³³P in the d5/2–s1/2–d3/2 shell model with a contact force, spin 11/2

³³P is modelled as seven protons and ten neutrons outside an inert ¹⁶O core, in the finite basis of the orbits 0d5/2, 1s1/2 and 0d3/2 at ε = 0, 0.9 and 5.1 MeV. They interact only through the contact force −C b³ δ(r₁ − r₂), for oscillator orbitals of length b, with C = 60 MeV. Bound E, the lowest of the 703 levels with spin I = 11/2.

Bounds are rounded outwards (lower ones down, upper ones up). Gaps come from the printed numbers.

Diagonal elements of the interaction V, in MeV:
d5/2–d5/2, J = 0…5: −3.00, −1.63, −0.69, −0.91, −0.29, −1.43
d5/2–s1/2, J = 2, 3: −0.48, −1.19 (T = 0) and −0.71, 0 (T = 1)
d5/2–d3/2, J = 1…4: −3.60, −1.43, −0.74, −1.43 (T = 0) and 0, −0.34, 0, −1.14 (T = 1)
s1/2–s1/2, J = 0, 1: −2.44, −2.44
s1/2–d3/2, J = 1, 2: −1.19, −0.71 (T = 0) and 0, −0.48 (T = 1)
d3/2–d3/2, J = 0…3: −2.00, −1.20, −0.40, −1.20
Between J = 0 pairs in d5/2, s1/2, d3/2, V ≈ [−3.00, −1.03, −2.45; −1.03, −2.44, −0.84; −2.45, −0.84, −2.00].

Average over all determinants of protons (d5/2)⁶ (s1/2)¹, neutrons (d5/2)⁶ (s1/2)² (d3/2)². Pair counts times means of the unrounded V, isospin 0 then 1, are 21·(−1.2857) + 45·(−0.6000) for d5/2–d5/2, 9·(−0.8929) + 27·(−0.2976) for d5/2–s1/2, 6·(−1.5000) + 18·(−0.5000) for d5/2–d3/2, 1.5·(−2.4405) + 1.5·(−2.4405) for s1/2–s1/2, 1·(−0.8929) + 5·(−0.2976) for s1/2–d3/2 and 1·(−0.6667) for d3/2–d3/2. With Σε = 12.9, this centroid, taken without regard to spin, is −85.54.

H is the sum over 136 pairs of V + (ε₁ + ε₂)/16, whose lowest eigenvalues, with their (J, T), are at least −5.349 (0, 1), −5.340 (1, 0), −2.119 (3, 0) and −2.007 (2, 1). So E ≥ 136·(−5.349) ≥ −727.47. By Sasaki's bound one pair state holds at most (17 − 1)/2 = 8 pairs, so filling the multiplets gives E ≥ 24·(−5.349) + 24·(−5.340) + 56·(−2.119) + 32·(−2.007) ≥ −439.43.

Minimizing ⟨H⟩ over two-body density matrices that obey necessary conditions gives a lower bound. Coupled to good angular momentum, the matrix has 63 entries, with ⟨I²⟩ = 143/4 (which fixes the spin only on average) and ⟨T²⟩ ≥ 15/4. D, Q and G require ⟨O†O⟩ ≥ 0 for O = aa, a†a† and a†a, and T1 and T2 require ⟨O†O + OO†⟩ ≥ 0 for a†a†a† and a†a†a, in blocks labelled by the rank and isospin of O. Where a row's optimum clearly violates a block not yet imposed, one is named. The last row gives up isospin averaging, to fix exactly Z = 7 valence protons.
conditions | blocks, largest size | E ≥ | gap | violated eigenvalue | time
D | 10, 5 | −485.67 | 7190% | G(1, 0): −24 | 30 ms
DQ | 20, 5 | −127.86 | 766% | G(1, 0): −1.7 | 50 ms
DG | 22, 8 | −96.89 | 210% | Q(0, 1): −0.17 | 70 ms
DQG | 32, 8 | −93.28 | 146% | T2(3/2, 1/2): −0.16 | 0.1 s
+T1 | 45, 22 | −93.11 | 143% | T2(3/2, 1/2): −0.12 | 0.2 s
+T2 | 60, 66 | −90.00 | 87% | – | 1 s
+sharp Z | 64, 130 | −88.07 | 52% | – | 16 s
From above, diagonalization (1,482 states, 0.3 s) gives −85.17. So −88.07 ≤ E ≤ −85.17 MeV, with the lower bound from the +sharp Z row, whose own certificate isn't printed. Gaps to that upper bound are shares of 5.57 MeV, the depth of V's lowest eigenvalue.

In the trial state, the DQG certificate's squares make up its gap of 8.11 MeV (G 70%, Q 30%). Of its 12 G blocks, these matter most. Listed, from unrounded values, are the lowest eigenvalue at the DQ optimum, the MeV lost if the block is dropped, its squares' value in the trial state, and the main transitions in its leading square.
block | eigenvalue | loss | value | transitions
(1, 0) | −1.68 | 9.7 | 0.49 | 59% d3/2→d5/2, 15% d3/2→d3/2, 10% s1/2→s1/2
(2, 0) | −1.42 | 2.6 | 1.37 | 39% d3/2→s1/2, 25% s1/2→d5/2, 25% d5/2→s1/2
(3, 0) | −1.20 | 2.3 | 1.55 | 40% d3/2→d5/2, 33% d5/2→d5/2, 23% d3/2→d3/2
(1, 1) | −0.59 | 1.2 | 2.30 | 51% d3/2→d5/2, 20% d5/2→d5/2, 17% s1/2→s1/2

The orbits' occupations (uncertified), and the number of pairs in the fullest J = 0 isotriplet:
optimum | d5/2 | s1/2 | d3/2 | pairs
DQ | 8.73 | 2.66 | 5.62 | 13.74
DQG | 10.07 | 3.46 | 3.46 | 3.12
+T1 | 9.89 | 3.41 | 3.70 | 3.06
+T2 | 10.04 | 3.67 | 3.29 | 2.86
diagonalization | 9.76 | 3.86 | 3.38 | 2.83

With ⟨H⟩ ≤ −85.17 added, the last rung proves that the lowest state has, on average, 8.83 to 11.07 nucleons in d5/2, 1.92 to 4.00 in s1/2 and 2.31 to 4.75 in d3/2. So d5/2 holds at least 0.93 fewer than the 12 of simple filling.